Weighted clusters for the spin-1/2 XY model in a field on the triangular kagome lattice with the short diagonals of its dodecagons, J = (1, 1, 1, 1), Δ = 0, h = 1.5

Spins 1/2 sit on the infinite triangular kagome lattice with the short diagonals of its dodecagons. Its 2D cell has nine sites (A1 to A3, B1 to B6), and B1(0,−1) is B1 shifted by (0,−1) cells. Each cell's 30 bonds form four symmetry classes:
class 1, J₁ = 1: A1–B1(0,−1), A1–B3(1,−1), A1–B4, A1–B6, A2–B1, A2–B2, A2–B4, A2–B5, A3–B2, A3–B3, A3–B5(−1,0), A3–B6 (making a connected net)
class 2, J₂ = 1: B1–B3(1,0), B1–B5, B2–B4, B2–B6, B3–B5(−1,0), B4–B6 (making triangles)
class 3, J₃ = 1: A1–A2, A1–A2(0,−1), A1–A3, A1–A3(1,−1), A2–A3, A2–A3(1,0) (short diagonals, making a connected net)
class 4, J₄ = 1: B1–B2, B1–B6(0,1), B2–B3, B3–B4(−1,1), B4–B5, B5–B6(1,0) (short diagonals, making hexagons)
H = Σ J (SˣᵢSˣⱼ + SʸᵢSʸⱼ + Δ SᶻᵢSᶻⱼ) − h Σ Sᶻᵢ counts each bond once, with Δ = 0, h = 1.5 and ħ = 1. Bound the ground-state energy per site, e.

Bounds are rounded outwards (lower ones down, upper ones up), and the levels in the term-by-term sum down; a tiny safety margin can shift even round values. Gaps and percentages come from the printed numbers.

Let t₁, t₂, t₃, t₄ be the means of ⟨SˣSˣ + SʸSʸ⟩ over each class, z₁, z₂, z₃, z₄ those of ⟨SᶻSᶻ⟩ over each class and m(A), m(B) those of ⟨Sᶻ⟩ over each letter's sites. Then e = (4/3)t₁ + (2/3)t₂ + (2/3)t₃ + (2/3)t₄ − 0.5 m(A) − m(B). Let each bond take the field 0.1875 |J| from an A site and 0.25 |J| from a B site. One bond splits by its total Sᶻ, with levels ±√(0.5² + 0.03125²), −0.21875, 0.21875 in class 1; −0.5, 0.5, −0.25, 0.25 in classes 2 and 4; −0.5, 0.5, −0.1875, 0.1875 in class 3. Term by term, e ≥ −(4/3) × 0.501 − 2 × 0.5 = −1.6680.

Any state bounds e from above. These repeat a unit along the given cell vectors, perhaps with commuting or disjoint gates on top, so that interval arithmetic can evaluate them on the infinite lattice.
optimized unit | repeated by | e ≤
nine unentangled spins | (1,0) (0,1) | −0.7556
nine spins with 30 commuting gates exp(−iθSᶻSᶻ), one a bond, in local axes | (1,0) (0,1) | −0.7569
one 16-site and one 11-site cluster | (1,0) (1,−3) | −0.7568
one 16-site and one 2-site cluster joined by three 4-site and one 2-site gate | (1,0) (1,−2) | −0.7573

For Anderson's cluster bound, spread one cell's total couplings, 12 for t₁, 6 for t₂, 6 for t₃, 6 for t₄, 0 for z₁, 0 for z₂, 0 for z₃, 0 for z₄, −4.5 for m(A) and −9 for m(B), over the matching terms in a cluster, to make an operator W. Averaged over its symmetry copies, ⟨W⟩ = 9e in the ground state, so e ≥ λ/9 for its lowest eigenvalue λ. The weights can be tuned, and other terms added with weights that cancel over equivalent places, since neither changes that average. These are five of 38 clusters tried with tuned weights, each the best trade-off of bound and simplicity in its size range, except III, picked as a weaker contrast:
I, a class-3 triangle with four of its 15 neighbours: A1, A2, A3, B2, B4, B6, B1
II, B1 with four of its six neighbours and four further sites: B1, B5, B3(1,0), A3(1,0), A2, A1(0,1), B2(1,0), B6(1,0), B4(1,0)
III, A1 with its eight neighbours: A1, B4, B6, B1(0,−1), B3(1,−1), A2, A3, A2(0,−1), A3(1,−1)
IV, A1 with its eight neighbours and two further sites: A1, B4, B6, B1(0,−1), B3(1,−1), B2, B5(0,−1), A2, A3, A2(0,−1), A3(1,−1)
V, a triangle with its nine neighbours and two further sites: B1, A1(0,1), B3(1,0), B5, A2, A3(1,0), B4(0,1), B6(0,1), A2(0,1), A3(0,1), B2, B2(1,0), B5(0,1), B5(−1,1)

The table has certified lower bounds on e, with the number of free weights in brackets. The gap is from a row's best bound to the best trial state's energy, relative to that energy's magnitude, 0.7573.
cluster | sites | bonds by class | equal weights | tuned weights | added pair terms | added three-site terms | gap | seconds
I | 7 | 7+3+3+1 | −0.8832 | −0.7778 (25) | −0.7778 (29) | −0.7778 (93) | 2.7% | 0.5
II | 9 | 8+6+3+2 | −0.8436 | −0.7731 (18) | −0.7731 (24) | −0.7731 (86) | 2.1% | 1
III | 9 | 8+2+6+2 | −0.8953 | −0.8334 (5) | none free | −0.8334 (11) | 10% | 1
IV | 11 | 12+6+6+2 | −0.8484 | −0.7675 (10) | −0.7675 (12) | −0.7675 (38) | 1.3% | 2
V | 14 | 14+4+6+6 | −0.8254 | −0.7646 (32) | −0.7646 (64) | not run | 0.96% | 24
On V, tuned weights close 89% of the gap from −0.8254 and added pair terms none. The 7 sites of I beat the 9 of III by 0.0556.

Number the sites of III from 1 to 9. Each row's terms share its weight evenly.
for | terms | equal weight | mean in a ground state of that W | tuned weight
t₁ | 1–2, 1–3, 1–4, 1–5 | 6 | −0.001 | 12
t₁ | 2–6, 3–7, 4–8, 5–9 | 6 | −0.215 | 0
t₂ | 2–3, 4–5 | 6 | −0.246 | 6
t₃ | 1–6, 1–7, 1–8, 1–9 | 4 | −0.001 | 4
t₃ | 6–7, 8–9 | 2 | −0.207 | 2
t₄ | 2–5, 3–4 | 6 | −0.241 | 6
z₁ | 1–2, 1–3, 1–4, 1–5 | 0 | 0.108 | 0
z₁ | 2–6, 3–7, 4–8, 5–9 | 0 | 0.025 | 0
z₂ | 2–3, 4–5 | 0 | −0.001 | 0
z₃ | 1–6, 1–7, 1–8, 1–9 | 0 | 0.141 | −0.3
z₃ | 6–7, 8–9 | 0 | 0.042 | 0.3
z₄ | 2–5, 3–4 | 0 | 0.001 | 0
m(A) | 1 | −0.9 | 0.499 | −1.6
m(A) | 6, 7, 8, 9 | −3.6 | 0.283 | −2.9
m(B) | 2, 3, 4, 5 | −9 | 0.217 | −9
Equal weights let t₁ be −0.215 on 2–6 but −0.001 on the equivalent 1–2. Tuning gives these two terms the weights 0 and 3.0, and both means become 0.000 in a mixture of the tuned W's lowest states. For total Sᶻ = 3/2, 5/2, 7/2, 9/2, W's lowest levels are −7.1250, −7.4731, −7.5000, −6.7500, and no other sector goes below the least of them. With these rounded weights, interval Cholesky factorization proves W ≥ −7.5001, so e ≥ −0.8334.

The best lower bound is the table's entry for V with tuned weights, whose certificate isn't printed. So −0.7646 ≤ e ≤ −0.7573.
uncertified mean | optimum of cluster V | best trial state | difference × coefficient in e
t₁ | −0.0383 | −0.0350 | 0.0044
t₂ | −0.0279 | −0.0268 | 0.0007
t₃ | −0.0533 | −0.0449 | 0.0056
t₄ | −0.0280 | −0.0263 | 0.0011
z₁ | 0.1688 | 0.1764 | 0.0000
z₂ | 0.1943 | 0.1960 | 0.0000
z₃ | 0.1434 | 0.1585 | 0.0000
z₄ | 0.1943 | 0.1963 | 0.0000
m(A) | 0.3931 | 0.4020 | −0.0045
m(B) | 0.4442 | 0.4444 | −0.0002
The last column adds up to 0.0071, which differs from cluster V's gap of 0.0073 owing to rounding.

Retuning cluster IV, without added terms, at other values of h gives these bounds, beside some of its uncertified means:
h | e ≥ | m(A) | m(B)
0 | −0.5026 | 0.00 | 0.00
0.5 | −0.5268 | 0.15 | 0.08
1 | −0.6125 | 0.24 | 0.24
2 | −1.0001 | 0.50 | 0.50
2.5 | −1.2501 | 0.50 | 0.50
3.5 | −1.7501 | 0.50 | 0.50
Used as a trial state at another h, the original ground state has energy e + (−(1/3)m(A) − (2/3)m(B))(h − 1.5), which can't be below that row's bound. Since e ≤ −0.7573, h = 2 gives (1/3)m(A) + (2/3)m(B) ≤ (−1.0001 + 0.7573)/(−0.5) ≤ 0.486 and h = 1 gives (1/3)m(A) + (2/3)m(B) ≥ (−0.6125 + 0.7573)/0.5 ≥ 0.289.